Ground-state bootstrap of coupled anharmonic modes

On the whole of ℝ², with ħ = 1, H = ½(p_x² + p_y²) + V and
  V = 0.5x² + 0.25x⁴ − y² + 0.25y⁴ − 0.5xy − 0.1y³.
Bound the ground energy E₀ on both sides.

Bounds, including derived ones, are rounded outwards (lower ones down, upper ones up). Widths, growth factors and percentages come from the printed numbers, and keep two significant digits.

The partial derivatives of V are
  V_x = x³ + x − 0.5y
  V_y = y³ − 0.3y² − 0.5x − 2y
Stationarity, ⟨[H, O]⟩ = 0, gives
  O = xp_x: ⟨p_x²⟩ = ⟨x⁴⟩ + ⟨x²⟩ − 0.5⟨xy⟩
  O = yp_y: ⟨p_y²⟩ = ⟨y⁴⟩ − 0.3⟨y³⟩ − 0.5⟨xy⟩ − 2⟨y²⟩
  O = p_x: ⟨x³⟩ + ⟨x⟩ − 0.5⟨y⟩ = 0
  O = p_y: ⟨y³⟩ − 0.3⟨y²⟩ − 0.5⟨x⟩ − 2⟨y⟩ = 0
So E₀ = ⟨ε⟩, with ε = 0.75x⁴ + 0.75y⁴ − 0.25y³ + x² − xy − 2y².

Every state has ⟨O†O⟩ ≥ 0, and the ground state also has ⟨O†[H, O]⟩ ≥ 0, as O cannot lower its energy. For O = ∂_x + W, with a polynomial W, these are ⟨P⟩ ≥ 0 and ⟨N⟩ ≥ 0, where
  P = xV_x + W² − W_x, N = ½V_xx − 2WV_x + 0.5|∇W|², and likewise in the other variables.

From below:
  O = ∂_x − 0.1 + 1.2x − 0.3y + 0.1y²: P₁ = x⁴ + 0.01y⁴ + 0.24xy² − 0.06y³ + 2.44x² − 1.22xy + 0.07y² − 0.24x + 0.06y − 1.19
  O = ∂_y − 0.5 − 0.3x + 0.3y + 0.2y²: P₂ = 1.04y⁴ − 0.12xy² − 0.18y³ + 0.09x² − 0.68xy − 2.11y² + 0.3x − 0.7y − 0.05
  ε − 0.5P₁ − 0.5P₂ = 0.25x⁴ + 0.225y⁴ − 0.06xy² − 0.13y³ − 0.265x² − 0.05xy − 0.98y² − 0.03x + 0.32y + 0.62
This equals −0.76 + vᵀGv, where the positive pivots of G's Gaussian elimination show that it is a sum of squares:
  v = (y², x², y, x, 1), G = [0.225, 0, −0.065, −0.03, −0.505; 0, 0.25, 0, 0, −0.208; −0.065, 0, 0.03, −0.025, 0.16; −0.03, 0, −0.025, 0.151, −0.015; −0.505, −0.208, 0.16, −0.015, 1.38], pivots ≈ 0.23, 0.25, 0.011, 0.046, 0.021
Hence E₀ ≥ −0.76.

From above:
  O = ∂_x + 1.7x: N₃ = −3.4x⁴ − 1.9x² + 1.7xy + 1.945
  O = ∂_y + 1.3y: N₄ = −2.6y⁴ + 0.78y³ + 1.3xy + 6.7y² − 0.3y − 0.155
  −ε − 0.34N₃ − 0.29N₄ + 0.04V_x = 0.406x⁴ + 0.004y⁴ + 0.04x³ + 0.0238y³ − 0.354x² + 0.045xy + 0.057y² + 0.04x + 0.067y − 0.61635
This equals −0.78 + vᵀGv:
  v = (y², x², y, x, 1), G = [0.004, 0, 0.0119, 0, 0.003; 0, 0.406, 0, 0.02, −0.2; 0.0119, 0, 0.051, 0.0225, 0.0335; 0, 0.02, 0.0225, 0.046, 0.02; 0.003, −0.2, 0.0335, 0.02, 0.16365], pivots ≈ 0.0040, 0.41, 0.016, 0.013, 0.022
Hence E₀ ≤ 0.78.

Give weight 1 to x and y and weight 2 to each momentum. Both conditions, for all O up to a total weight, and stationarity, for products of two such O, form a semidefinite program in the moments. Its least and greatest ⟨H⟩ bound E₀, and its duals are checked exactly. The width between the bounds is relative to the zero-point energy, E₀ − min V ≈ 1.68.

constraints | free moments | lower | upper | width | seconds
⟨V⟩ with position moments only | 14 | −1.6019 | none | — | 0.01
weight 2, without ⟨O†[H, O]⟩ ≥ 0 | 11 | −0.59 | none | — | 0.03
weight 2 (8 operators) | 17 | −0.59 | 0.69 | 0.76 | 0.03
weight 3 (16 operators) | 35 | 0.026 | 0.53 | 0.30 | 0.1
weight 4 (30 operators) | 52 | 0.0792 | 0.22 | 0.084 | 0.6
weight 5 (50 operators) | 85 | 0.080336 | 0.08070 | 2.2×10⁻⁴ | 3
weight 6 (80 operators) | 115 | 0.08035456 | 0.08035519 | 3.8×10⁻⁷ | 15
weight 7 (120 operators) | 167 | 0.08035472 | 0.08035473 | 6.0×10⁻⁹ | 78

Trial states give E₀ ≤ 0.098 (Hartree product) and E₀ ≤ 0.08035473 (44 oscillator states a variable). The bootstrap's upper bound passes the first at weight 5.

With constraints left out at weight 5, each bound's distance from the opposite end of the best interval, [0.08035472, 0.08035473], grows by the factor in brackets:

restriction | lower | upper
momenta appear in no product | 0.054 (×1400) | 0.59 (×1500)
no product of two momenta | 0.07992 (×23) | 0.30 (×640)
⟨O†[H, O]⟩ ≥ 0 only to weight 4, stationarity kept | 0.0792 (×62) | 0.22 (×400)
no O of weight 5 acts on x | 0.080315 (×2.1) | 0.0863 (×17)
no O of weight 5 acts on y | 0.0792 (×62) | 0.22 (×400)

The same constraints bound other means. The further columns are uncertified.

mean of | certified at weight 5 | a loose optimum at weight 2, without ⟨O†[H, O]⟩ ≥ 0 | Hartree product state
x | [0.28251, 0.28307] | 0.027 | 0.30
y | [1.1606, 1.1630] | 0.15 | 1.23
x² | [0.43597, 0.43611] | 0.58 | 0.43
y² | [1.8875, 1.8895] | 2.25 | 1.94
xy | [0.41166, 0.41223] | 0.61 | 0.37
x⁴ | [0.50945, 0.50971] | 0.33 | 0.50
p_x² | [0.73959, 0.73970] | 0.61 | 0.74

The covariance of x and y is in [0.0824, 0.0844], so they are correlated. A Gaussian with variances 0.33 and 0.28, centred at (0.32, 1.3), gives E₀ ≤ 0.1522, above the best upper bound by 4.3% of the zero-point energy. The harmonic approximation min V + ½Σω, with min V ≈ −1.602 and ω ≈ 1.41, 2.26, gives 0.233, which is provably too high.